Bounds on the spin states of a dimer of face-sharing t₂g ions with 10 electrons

The cluster has six orbitals and 10 electrons, with model parameters in eV:
- ion A: orbitals a, e and e′ at ε = 0, with a raised by 1; U = 4, J = 0.8
- ion B: orbitals a, e and e′ at ε = −2, with a raised by 1; U = 4, J = 0.8
Each atom has Σ εᵢnᵢ + U Σ nᵢ↑nᵢ↓, plus Kanamori's (U − 5J/2)nᵢnⱼ − 2J Sᵢ·Sⱼ + J(c†ᵢ↑c†ᵢ↓cⱼ↓cⱼ↑ + h.c.) for each pair of its orbitals. The hopping −t Σσ (c†ᵢσ cⱼσ + h.c.) has t = 0.4 for A(a)–B(a); t = −0.1 for A(e)–B(e) and A(e′)–B(e′).

E(S) is this finite model's lowest energy with total spin S, measured from 40 eV, the rounded minimum without hopping. Which spin is lowest, and how much of the Hilbert space does a proof need?

Bounds are rounded outwards (lower ones down, upper ones up, after a tiny safety margin that can shift even round values). Differences and percentages come from the printed numbers, and those marked ≤ are rounded up.

Write n(s) for an atom with n electrons and spin s. The atomic multiplets used below are
- A: 4(0) at 15.6, 17.2 and 19.2; 5(1/2) at 25 and 26; 6(0) at 38
- B: 4(0) at 7.6, 9.2 and 11.2; 5(1/2) at 15 and 16; 6(0) at 26

Sort the states of spin S into classes by the multiplet on each atom. If a state's parts have lengths xₖ, then ⟨H⟩ ≥ Σ fₖxₖ² − 2Σ τₖₗxₖxₗ, where fₖ is class k's atomic energy and τₖₗ, for l < k, is the norm of the hopping between two classes. So this comparison matrix's lowest eigenvalue bounds E(S) from below. H also conserves the parity of the electron count in each of {A(a), B(a)}, {A(e), B(e)} and {A(e′), B(e′)}, so each parity sector can have its own matrix, and E(S) is at least the least of their bounds. Numerically a lowest state lies in (even, even, even) for S = 0 and 1. There the matrix has eight classes for S = 0 and two classes for S = 1.

class | A B | f | τ to earlier rows, S = 0 | τ to earlier rows, S = 1 | x² at the bound, S = 0 | true weight
1 | 5(1/2) 5(1/2) | 0 | – | – | 0.911 | 0.912
2 | 4(0) 6(0) | 1.6 | 0.533 to 1 | no such state | 0.079 | 0.079
3 | 5(1/2) 5(1/2) | 2 | 0.0471 to 2 | – | 0.0001 | 0.00002
4 | 4(0) 6(0) | 3.2 | 0.141 to 3 | no such state | <10⁻⁵ | <10⁻⁵
5 | 4(0) 6(0) | 5.2 | 0.189 to 1, 0.133 to 3 | no such state | 0.001 | 0.001
6 | 6(0) 4(0) | 5.6 | 0.533 to 1, 0.0471 to 3 | no such state | 0.008 | 0.008
7 | 6(0) 4(0) | 7.2 | 0.141 to 3 | no such state | <10⁻⁵ | <10⁻⁵
8 | 6(0) 4(0) | 9.2 | 0.189 to 1, 0.133 to 3 | no such state | 0.0004 | 0.0004

With their entries unrounded, the matrices' lowest eigenvalues are at least −0.2162 and −0.0001. Next, keep all states below a cut in f. Alone they give an upper bound. Keeping their coupling to the rest, whose own block is replaced by floors from its comparison matrix, gives a lower bound. For S = 0 the cuts keep 1, 12 and 16 of 21 states. The last row is a verified diagonalization, and the others took 0.07 s in all.

method | E(0) | E(1)
classes by charge alone | ≥ −0.230 | ≥ −0.239
classes by multiplet | ≥ −0.217 | ≥ −0.001
classes by multiplet and parity | ≥ −0.217 | ≥ −0.001
cut at 1 eV | [−0.217, 0.001] | [−0.001, 0.001]
cut at 3 eV | [−0.216, −0.161] | [−0.001, 0.001]
cut at 6 eV | [−0.216, −0.212] | [−0.001, 0.001]
all states | [−0.2160, −0.2159] | [−0.0001, 0.0001]

For S = 0 the multiplet bound in the sector shown misses by at most 0.0003 eV. The ground state is a singlet, and the triplet is 215.8 to 216.1 meV higher. Given its upper bound, the rows down to classes by multiplet already exclude the other spin shown.

With every hopping scaled, the bound by multiplet and parity and a numerical eigenvector give these brackets.

factor | E(0) | E(1) | width/|E(0)|
0.25 | [−0.01485, −0.01484] | [−0.00001, 0.00001] | ≤0.07%
0.5 | [−0.05813, −0.05810] | [−0.00001, 0.00001] | ≤0.06%
1.5 | [−0.44284, −0.44200] | [−0.00001, 0.00001] | 0.19%
2 | [−0.7133, −0.7113] | [−0.06254, −0.06253] | 0.28%